The size of the ground state of a Gaussian shell, from energies alone

In the continuum in three dimensions, H = −∇² + V(r) (ħ = 1, mass ½), with V(r) = −2e^(−(r − 5)²). Without its wavefunction, bound the ground state's kinetic energy ⟨T⟩, ⟨r²⟩, ⟨1/r⟩, the probability P of r < 5, and the polarizability α, defined by the second-order shift −½αF² under a potential Fz. Each gap is relative to the middle of its interval.

Bounds are rounded outwards (lower ones down, upper ones up), and the least transition energy Δ is rounded down. Gaps and other percentages come from the printed numbers.

Validated node counts give −0.9545982 < E < −0.9545981 for the ground state, and put the lowest p level above −0.8663919. So every dipole transition costs at least Δ = 0.0882062. The Thomas–Reiche–Kuhn sum Σ(Eₙ − E)|⟨n|z|0⟩|² = 1 then gives ⟨r²⟩ ≤ 3/Δ ≤ 34.012 and ⟨T⟩ ≥ 3Δ/4 ≥ 0.066154 (Bertlmann–Martin).

For any f, the ground-state energy E(δ) of H + δf is concave in δ, with slope ⟨f⟩ at 0. So ⟨f⟩ lies between (E(δ) − E)/δ and (E − E(−δ))/δ, which need only lower bounds on E(±δ) and the upper bound on E. A numerical wavefunction was used to choose the size of δ, but any δ gives valid bounds.

For f = T, which changes the mass:
δ | E(δ) above | lower | E(−δ) above | upper | gap
0.1 | −0.92075 | 0.338 | −0.99164 | 0.371 | 9.3%
0.02 | −0.9475898 | 0.3504 | −0.9617333 | 0.3568 | 1.8%
0.004 | −0.9531865 | 0.3529 | −0.9560149 | 0.3542 | 0.37%

For f = r², H − δf is unbounded below, which gives no upper bound:
δ | E(δ) above | lower
0.002 | −0.903252 | 25.67
0.0004 | −0.9442872 | 25.777
0.00008 | −0.9525343 | 25.7975

For f = 1/r:
δ | E(δ) above | lower | E(−δ) above | upper | gap
0.2 | −0.9132160 | 0.20691 | −0.9961217 | 0.20762 | 0.34%
0.04 | −0.9463108 | 0.20718 | −0.9628912 | 0.20733 | 0.072%
0.008 | −0.9529403 | 0.207225 | −0.9562563 | 0.207275 | 0.024%

For P, f is 1 inside r = 5 and 0 outside:
δ | E(δ) above | lower | E(−δ) above | upper | gap
0.1 | −0.90583 | 0.487 | −1.00574 | 0.512 | 5.0%
0.02 | −0.9446545 | 0.4971 | −0.9646364 | 0.5020 | 0.98%
0.004 | −0.9526019 | 0.49905 | −0.9565982 | 0.50003 | 0.20%

From ⟨T⟩ ≤ 0.3542, Heisenberg's inequality gives ⟨r²⟩ ≥ 2.25/⟨T⟩ ≥ 6.3523, and its Coulomb version gives ⟨1/r⟩ ≤ √⟨T⟩ ≤ 0.59515. The first is exact for a Gaussian and the second for an exponential. At the uncertified true values, ⟨T⟩ ≈ 0.35355, ⟨r²⟩ ≈ 25.804 and ⟨1/r⟩ ≈ 0.20725, these two inequalities miss by 75% and 187%, while the sum rule misses ⟨r²⟩ by 32% and ⟨T⟩ by 81%.

Altogether 25.7975 ≤ ⟨r²⟩ ≤ 34.012. Since α = 2Σ|⟨n|z|0⟩|²/(Eₙ − E), Cauchy–Schwarz with the sum rule gives α ≥ ⟨r²⟩²/4.5 ≥ 147 (Kirkwood), and replacing each denominator by Δ gives α ≤ 2⟨r²⟩/(3Δ) ≤ 258.

The same steps for other parameters, each with its own small δ:
- V = −2e^(−(r − 1)²) has Δ = 0.53048 and 0.3978 ≤ ⟨T⟩ ≤ 0.6806, so 3.305 ≤ ⟨r²⟩ ≤ 5.656, which miss the uncertified 3.5646 by 7.3% and 59%. Concavity gives ⟨r²⟩ ≥ 3.550, so 2.80 ≤ α ≤ 7.11.
- V = −2e^(−(r − 2)²) has Δ = 0.53891 and 0.4041 ≤ ⟨T⟩ ≤ 0.4804, so 4.683 ≤ ⟨r²⟩ ≤ 5.567, which miss the uncertified 5.3931 by 13% and 3.2%. Concavity gives ⟨r²⟩ ≥ 5.388, so 6.45 ≤ α ≤ 6.89.
- V = −10e^(−(r − 1)²) has Δ = 2.0883 and 1.566 ≤ ⟨T⟩ ≤ 1.719, so 1.308 ≤ ⟨r²⟩ ≤ 1.437, which miss the uncertified 1.4067 by 7.0% and 2.2%. Concavity gives ⟨r²⟩ ≥ 1.405, so 0.438 ≤ α ≤ 0.459.